Lower bounds from smaller clusters, for charges (+5, −1, −2, −1, −1) of masses (3, 3, 1.5, 1, 1)

Five point charges move in continuous three-dimensional space, with H = Σ pᵢ²/2mᵢ + Σᵢ<ⱼ qᵢqⱼ/rᵢⱼ and ħ = 1. Particles 1 to 5 have charges +5, −1, −2, −1, −1 and masses 3, 3, 1.5, 1, 1. E is the bottom of the spectrum, at zero total momentum, with identical particles symmetric in space. Labels such as 12 name groups of particles. Bound E by splitting H.

Bounds are rounded outwards (lower ones down, upper ones up). Gaps, and percentages of them, come from the printed numbers.

If H is split into pieces, E is at least the sum of their ground energies. An attraction −g/r with kinetic energy νk²/2, where the momentum k is conjugate to the separation, has the ground energy −g²/(2ν). An isolated pair has ν = 1/mᵢ + 1/mⱼ:
attracting pairs | g | ν | energy alone
12 | 5 | 2/3 | −18.75
13 | 10 | 1 | −50
14, 15 | 5 | 4/3 | −9.375

Drop the repulsions (23, 24, 25, 34, 35, 45) and divide each particle's kinetic energy equally among its attractions. Rounded down, the pairs get ν₁₂ = 5/12; ν₁₃ = 0.75; ν₁₄ = ν₁₅ = 13/12, so E ≥ −½[25/(5/12) + 100/0.75 + 2 × 25/(13/12)] ≥ −119.75. Better, particle 1 gives 0.33 to 12 and 0.67 to 13. Then ν₁₂ = 0.4433; ν₁₃ = 0.89; ν₁₄ = ν₁₅ = 1, and E ≥ −½[25/0.4433 + 100/0.89 + 2 × 25/1] ≥ −109.38.

At zero total momentum p₁ can be eliminated, and any combination Σcₙpₙ with cⱼ − cᵢ = 1 (and c₁ = 0) is conjugate to the separation of i and j. A semidefinite program picks
k₁₂ = p₂ + 0.158p₃ + 0.297p₄ + 0.297p₅, ν₁₂ = 0.598
k₁₃ = 0.236p₂ + p₃ + 0.255p₄ + 0.255p₅, ν₁₃ = 0.979
k₁₄ = 0.073p₂ + 0.042p₃ + p₄ + 0.09p₅, ν₁₄ = 1.205
k₁₅ = 0.073p₂ + 0.042p₃ + 0.09p₄ + p₅, ν₁₅ = 1.205
To three decimals, Σνk² is 0.665p₂² + 0.998p₃² + 1.331p₄² + 1.331p₅² + 0.666p₂·p₃ + 0.665p₂·p₄ + 0.665p₂·p₅ + 0.666p₃·p₄ + 0.666p₃·p₅ + 0.667p₄·p₅, and twice the kinetic energy is 0.667p₂² + p₃² + 1.333p₄² + 1.333p₅² + 0.667p₂·p₃ + 0.667p₂·p₄ + 0.667p₂·p₅ + 0.667p₃·p₄ + 0.667p₃·p₅ + 0.667p₄·p₅. Unrounded, the latter minus the former is positive semidefinite. So E ≥ −½[25/0.598 + 100/0.979 + 2 × 25/1.205] ≥ −92.73.

A triple can also keep part of a repulsion. Each takes a positive part of the kinetic form, which fixes its three ν (rounded here, with their shares of the isolated values; the rest of each is spent in triples that lack that pair). Its energy is at least inf (hφ)/φ for its Hamiltonian h and any φ > 0 (Barta). Here log φ is a polynomial of 255 terms in compactified distances, and Bernstein expansions verify the infimum. With optimized shares:
123: potential −3.4/r₁₂ − 6.4/r₁₃ + 2/r₂₃, with ν₁₂ = 0.4161 (62%), ν₁₃ = 0.6346 (63%), ν₂₃ = 0.5458 (55%). Its pair 13 alone would have −32.27, and the triple is above −36.865.
124 (and likewise 125): potential −0.8/r₁₂ − 1.35/r₁₄ + 1/r₂₄, with ν₁₂ = 0.1192 (18%), ν₁₄ = 0.3550 (27%), ν₂₄ = 0.2591 (19%). Its pair 12 alone would have −2.685, and the triple is above −3.008.
134 (and likewise 135): potential −1.8/r₁₃ − 2.6/r₁₄ + 2/r₃₄, with ν₁₃ = 0.1820 (18%), ν₁₄ = 0.5133 (38%), ν₃₄ = 0.4545 (27%). Its pair 13 alone would have −8.901, and the triple is above −9.502.
145: potential −1.05/r₁₄ − 1.05/r₁₅ + 1/r₄₅, with ν₁₄ = 0.3891 (29%), ν₁₅ = 0.3891 (29%), ν₄₅ = 0.4706 (24%). Its pair 14 alone would have −1.417, and the triple is above −1.532.
So E ≥ −36.865 − 2 × 3.008 − 2 × 9.502 − 1.532 ≥ −63.42.

From above, 300 correlated Gaussians give E ≤ −62.64, in ball arithmetic. Relative to that energy:
pieces | E ≥ | gap | seconds
pairs, equal shares | −119.75 | 91% | –
pairs, tuned shares | −109.38 | 75% | –
pairs, mixed momenta | −92.73 | 48% | 0.03
triples | −63.42 | 1.2% | 92
Thus −63.42 ≤ E ≤ −62.64, from the row for triples. Triples close 97% of the gap that pairs leave.

The rest is uncertified. The triples' own trial energies add up to −63.17, so up to about 32% of their gap comes from bounding them, and the rest from the splitting. With the repulsions dropped, the best triples would give about −92.1. In the Gaussian state the repulsion is 9.58 (23), 3.14 (24, 25), 6.56 (34, 35) and 0.970 (45), or 67% of the pairs' gap of 30.09. Each triple's mean in that state exceeds its bound. The last column is the loss, relative to |E|, of the best splitting without that triple and its copies.
triple | mean | excess, over all copies | loss without it
123 | −36.684 | 0.181 | 18%
124 (×2) | −2.916 | 0.184 | 6.0%
134 (×2) | −9.340 | 0.324 | 15%
145 | −1.451 | 0.081 | 1.7%

The relaxations' optimal ⟨1/r⟩, beside the Gaussian state's:
pairs | coupling | pairs' optimum | triples' optimum | Gaussians
12 | −5 | 8.36 | 6.3 | 6.27
13 | −10 | 10.2 | 9.6 | 9.68
14, 15 | −5 | 4.15 | 1.9 | 1.74
23 | +2 | dropped | 4.7 | 4.79
24, 25 | +1 | dropped | 1.5 | 1.57
34, 35 | +2 | dropped | 1.7 | 1.64
45 | +1 | dropped | 0.90 | 0.970